A one-dimensional cluster ABC with contact forces

The real line holds one particle A of mass 1, one particle B of mass 3 and a fixed centre C. H = Σpᵢ²/2mᵢ + Σgᵢⱼδ(xᵢ − xⱼ) over three pairs (ħ = 1), where g(AB) = −4, g(AC) = 0 and g(BC) = −1. Is ABC stable, and where is the bottom E of its spectrum?

Decimal bounds, including those on the margin of stability, are rounded outwards (lower ones down, upper ones up). Percentages come from the printed bounds.

A pair of reduced mass μ has the cusp exp(−κ|x|), with κ = −μg: κ(AB) = 4 × 3/4 = 3, κ(AC) = 0 × 1 = 0 and κ(BC) = 1 × 3 = 3. So AB is bound at −½ × 3 × 4 = −6 and BC is bound at −½ × 3 × 1 = −3/2.

Share each particle's kinetic energy equally among its attractive pairs (one for A, two for B), which then have reduced masses μ(AB) = 6/7 and μ(BC) = 6. That gives E ≥ −Σμg²/2 = −69/7 ≥ −9.8572.

Barta: E is at least the least Hψ/ψ of any positive ψ. The product ψ of the three cusps cancels every δ, and decays in each gap at the rate a = Σκ of the pairs spanning it. With vᵢ = −∂ᵢ ln ψ/mᵢ, the three orderings up to reflection have
ordering | a | v | Hψ/ψ = −Σ½mv² | probability
ABC | 3, 3 | −3, 0, 0 | −9/2 | 1/2
ACB | 3, 6 | −3, 0, 2 | −9/2 − 6 = −21/2 | 1/4
BAC | 6, 3 | −2, 3, 0 | −6 − 9/2 = −21/2 | 1/4
The least value, in ACB and BAC, proves E ≥ −21/2 = −10.5000. The probabilities go as 1/Πa, and averaging gives E ≤ −15/2 = −7.5000.

The v need not be a gradient. Squaring ∂ᵢ + mᵢvᵢ proves E ≥ −max Σ½mv² whenever the separation speeds of two neighbours, before and after their exchange, add up to at least −2g: 8 for AB, 0 for AC and 2 for BC. The centre C keeps v = 0. The optimum rounds to this, with v reversed and negated in mirror images.
ordering | v | Σ½mv²
ABC | −3.94, −0.21, 0 | 7.82795
ACB | −2.48, 0, 1.79 | 7.88135
BAC | −1.79, 2.48, 0 | 7.88135
In ABC, for instance, AB has 3.73 + 4.27 = 8 with BAC and BC has 0.21 + 1.79 = 2 with ACB. Hence E ≥ −7.88135.

For an upper bound, let the rate in a gap depend freely on the two groups that it separates: a = 3.3 for A–BC, 5.7 for B–AC and 3.5 for C–AB.
ordering | probability | v | Σ½mv² | contacts Σga
ABC | 0.4560 | −3.3, −1/15, 0 | 5.452 | −13.2 − 3.5 = −16.7
ACB | 0.2800 | −3.3, 0, 1.9 | 10.86 | −5.7
BAC | 0.2640 | −1.9, 2.2, 0 | 7.835 | −22.8
The unrounded entries give E ≤ −7.6352, and sums of 3, 8 and 24 such functions give −7.6737, −7.7161 and −7.7313 (0.69 s).

Against E ≤ −7.7313, relative gaps are 27% for shared kinetic energy, 36% for Barta and 1.7% for the unrounded v, whose bound is −7.8608 (8 ms). Uncertified, the optimum's multipliers (and the trial state) give probability 0.386 (0.427) to ABC, 0.330 (0.312) to ACB and 0.284 (0.261) to BAC, while ⟨δ⟩ is 3.05 (3.04) for AB, 1.64 (1.82) for AC and 3.54 (3.31) for BC.

Thresholds are −6 for C + AB, −3/2 for A + BC and 0 for B + AC. So ABC is stable, by at least 1.7313 and at most 1.8608, against C + AB.